Anticommutation bounds for the Kitaev–Ising model on a 12-site fragment of the square lattice

With Pauli matrices X, Y, Z on 12 sites, H is the sum of
−ZᵢZⱼ + 2XᵢXⱼ on i–j = 1–2, 4–8, 5–6, 9–10
−ZᵢZⱼ + 2YᵢYⱼ on i–j = 3–7, 4–5, 6–10, 8–9, 11–12
ZᵢZⱼ on i–j = 1–6, 3–4, 5–9, 7–8, 10–11
Bound its lowest eigenvalue E₀.

Bounds, including those on the stars' eigenvalues, are rounded outwards (lower ones down, upper ones up). Percentages come from the printed bounds.

The 23 terms alone give E₀ ≥ −14×1 − 9×2 = −32. If strings P anticommute in pairs, (Σ cP)² = Σ c². Split H into such groups, and add up their minima:
  2X₁X₂ + Z₁Z₆ ≥ −√5
  2X₄X₈ + 2Y₄Y₅ + Z₃Z₄ ≥ −3
  −Z₅Z₆ + 2Y₆Y₁₀ ≥ −√5
  2X₅X₆ − Z₄Z₅ ≥ −√5
  2X₉X₁₀ + 2Y₈Y₉ + Z₅Z₉ ≥ −3
  2Y₃Y₇ + Z₇Z₈ ≥ −√5
  2Y₁₁Y₁₂ + Z₁₀Z₁₁ ≥ −√5
  the 7 terms left, one by one, ≥ −7
So E₀ ≥ −7×1 − 5×√5 − 2×3 ≥ −24.181.

Halving some terms between two groups does better:
  −Z₁Z₂ ≥ −1
  2X₁X₂ + Z₁Z₆ ≥ −√5
  −Z₄Z₈ + Y₄Y₅ ≥ −√2
  2X₄X₈ + 2Y₈Y₉ + Z₇Z₈ ≥ −3
  −Z₅Z₆ + Y₆Y₁₀ ≥ −√2
  X₅X₆ − Z₄Z₅ ≥ −√2
  X₅X₆ + Y₄Y₅ + Z₅Z₉ ≥ −√3
  −Z₉Z₁₀ + Y₆Y₁₀ ≥ −√2
  X₉X₁₀ − Z₆Z₁₀ ≥ −√2
  X₉X₁₀ − Z₈Z₉ ≥ −√2
  −Z₃Z₇ ≥ −1
  2Y₃Y₇ + Z₃Z₄ ≥ −√5
  −Z₁₁Z₁₂ ≥ −1
  2Y₁₁Y₁₂ + Z₁₀Z₁₁ ≥ −√5
So E₀ ≥ −3×1 − 3×√5 − 6×√2 − 3 − √3 ≥ −22.926.

Or split H into stars, each with half of each of one site's bonds. Their lowest eigenvalues are at least −1.619 for {1,3,7,11}, −1.5 for {2,12} and −2.233 for {4,5,6,8,9,10}, so E₀ ≥ −22.874.

From above, take a stabilizer state with Z₁Z₂ = Z₃Z₇ = Z₄Z₅ = Z₆Z₁₀ = Z₈Z₉ = Z₁₁Z₁₂ = +1 and X₁X₂ = Y₃Y₇ = Y₄Y₅ = Y₆Y₁₀ = Y₈Y₉ = Y₁₁Y₁₂ = −1. The other 11 terms average 0, as each anticommutes with one of these (Z₄Z₈ with Y₄Y₅, X₄X₈ with Z₄Z₅, Z₅Z₆ with Y₄Y₅, X₅X₆ with Z₄Z₅, Z₉Z₁₀ with Y₆Y₁₀, X₉X₁₀ with Z₆Z₁₀, Z₁Z₆ with X₁X₂, Z₃Z₄ with Y₃Y₇, …). So E₀ ≤ −6×2 − 6×1 = −18.

A Lanczos vector on 4096 states certifies E₀ ≤ −19.84570. Relative to that upper bound, the groups are 16% off, the stars 15% and the stabilizer state 9.3%. A moment bound minimizes ⟨H⟩ requiring only ⟨O†O⟩ ≥ 0, for O in the span of 1 and:
  the 36 single Paulis (102 moments after symmetry): E₀ ≥ −30.162, 52% off
  the 23 terms, knowing only which anticommute (Lovász): E₀ ≥ −22.848, 15% off
  the terms, with their true products (233 moments): E₀ ≥ −21.991, 11% off
  + all strings on a site or bond (782 moments, 0.2 s): E₀ ≥ −20.541, 3.5% off
  + products of touching terms (1440 moments, 1 s): E₀ ≥ −20.164, 1.6% off

Uncertified means of each type of term:
term | Lovász | last relaxation | a ground state
ZZ on 1–2, 4–8, 5–6, … | 0.824 | 0.721 | 0.930
XX | −0.710 | −0.686 | −0.840
ZZ on 3–7, 4–5, 6–10, … | 0.860 | 0.715 | 0.585
YY | −0.750 | −0.674 | −0.509
ZZ on 1–6, 3–4, 5–9, … | −0.416 | −0.294 | −0.278